Whole electrons as constraints: the hydroperoxide ion (HOO⁻) as the O1–O2 bond stretches, (4e, 4o)

The model geometry is Cs, with these bond lengths in Å: O1–O2 1.49; O1–H 0.96. Angle: H–O1–O2 99°. From there O1–O2 is set to r = 1.49, 3, 3.7 and 4.8 Å, the pieces moving rigidly. At each point H is the Coulomb Hamiltonian of 4 electrons in the 4 active orbitals of a ¹A′ CASSCF/def2-SVP solution, with 7 inner orbitals (5 a′, 2 a″) kept full. This finite model is defined by its integrals in double precision, and its lower bounds say nothing about the continuum.

The active orbitals are rotated to diagonalize their Löwdin population on one side of the bond, A (O1 and H), assigned to A if that exceeds ½, and made natural within each side. At 4.8 Å, A has orbitals 1, 2 and 3 of these (Cs labels):
1 (a′): σ(O1–H); O1 2p 65%, H 1s 30%
2 (a′): O1 2p
3 (a′): σ*(O1–H); H 1s 60%, O1 2p 23%
4 (a′): O2 2p

E(r) is H's lowest singlet eigenvalue, in millihartree (mEh) from −150.077 hartree, and the stretching energy is E(4.8 Å) − E(1.49 Å). Do the density-matrix lower bounds share out fractions of an electron, and what does it buy to forbid that?

Energy bounds are rounded outwards (lower ones down, upper ones up). The gaps and percentages that follow come from the printed numbers, and are rounded up where marked ≤.

⟨H⟩ is linear in the one- and two-electron density matrices (the moments), so its minimum under conditions that every state obeys is a lower bound, here certified in interval arithmetic. The minimizing moments are called the optimum. With annihilators a, occupations n = a†a and their total N, ⟨B†B⟩ ≥ 0 for any linear combination B of monomials aa (D), a†a† (Q) or a†a (G). For aaa (T1) or a†aa (T2), the three-electron terms cancel in ⟨B†B + BB†⟩ ≥ 0. The moments are spin-invariant, and obey the sum rules ⟨X(N − 4)⟩ = ⟨XS_z⟩ = 0 for X = 1 or a†a.

A count K, meaning a sum of occupations with integer coefficients, has integer eigenvalues, so ⟨(K − j)(K − j − 1)⟩ ≥ 0 for every whole j. This cut is linear in the moments. It says that if ⟨K⟩ has the fractional part f, then K's variance is at least f(1 − f), where G only asks for 0.

Full CI gives a numerically exact trial state Ψ, and a stretching energy of 82.518 mEh. Each lower bound below is followed by its gap to the trial energy, as a share of that. N_A counts the active electrons on A, and is listed by its mean and variance (rounded and uncertified).
r | E ≤ | N_A in Ψ | E ≥ by DQG | its N_A | E ≥ by DQG+T1+T2 | its N_A
1.49 Å | −0.258 | 3.123, 0.335 | −2.57 (2.8%) | 3.122, 0.331 | −0.334 (0.092%) | 3.123, 0.335
3 Å | 77.747 | 3.011, 0.012 | 76.157 (1.9%) | 3.014, 0.015 | 77.740 (0.0085%) | 3.011, 0.012
3.7 Å | 81.650 | 3.000, 0.000 | 80.847 (0.97%) | 3.002, 0.002 | 81.649 (≤ 0.0013%) | 3.000, 0.000
4.8 Å | 82.260 | 3.000, 0.000 | 81.611 (0.79%) | 3.001, 0.001 | 82.259 (≤ 0.0013%) | 3.000, 0.000
At 4.8 Å neither optimum clearly breaks the cut for N_A, but other counts can still be too sharp.

At 4.8 Å, Ψ has the leading weights |2101⟩ 0.9879, |0121⟩ 0.0105, |1111⟩ 0.0016 (digits are occupations), and the mean occupations 1.98, 1.00, 0.02, 1.00. The DQG optimum has 1.98, 1.00, 0.02, 1.00. A search over coefficients 0 and ±1 now adds, one at a time, cuts that are violated by over 0.001 (n with no arrow counts both spins). Each line describes the optimum under the cuts above it, only the first few are shown, and a sum marked ≈ was taken before rounding. From DQG, each line's cut is the best of up to six tried.

From DQG, where E ≥ 81.611:
K = n₁↑ + n₂↓ + n₃↓ − n₁↓ − n₃↑ has the mean 0.5004 and the variance 0.2432, below 0.5004×0.4996 = 0.2500 (in Ψ, 0.5000 and 0.2521). Imposing ⟨K(K − 1)⟩ ≥ 0 gives E ≥ 81.630, with 2.9% of the gap closed.

The lower bounds after a few rounds of such cuts, with the share of each gap that the cut for N_A alone closes, and that all of them close (– if the search found none violated by over 0.001 at the start, or there was no gap):
r | DQG and cuts | N_A alone | all cuts | DQG+T1+T2 and cuts | N_A alone | all cuts
1.49 Å | −2.57 (2.8%) | – | – | −0.334 (0.092%) | – | –
3 Å | 76.157 (1.9%) | – | – | 77.740 (0.0085%) | – | –
3.7 Å | 80.851 (0.97%) | – | 0.5% | 81.649 (≤ 0.0013%) | – | –
4.8 Å | 81.630 (0.76%) | – | 2.9% | 82.259 (≤ 0.0013%) | – | –

At 4.8 Å, DQG with cuts (0.4 s, the whole search included) is still looser than DQG+T1+T2 without (0.09 s). In this orbital space the stretching energy is at least 81.611 − (−0.258) = 81.869 mEh by DQG, and at least 82.259 − (−0.258) = 82.517 by DQG+T1+T2.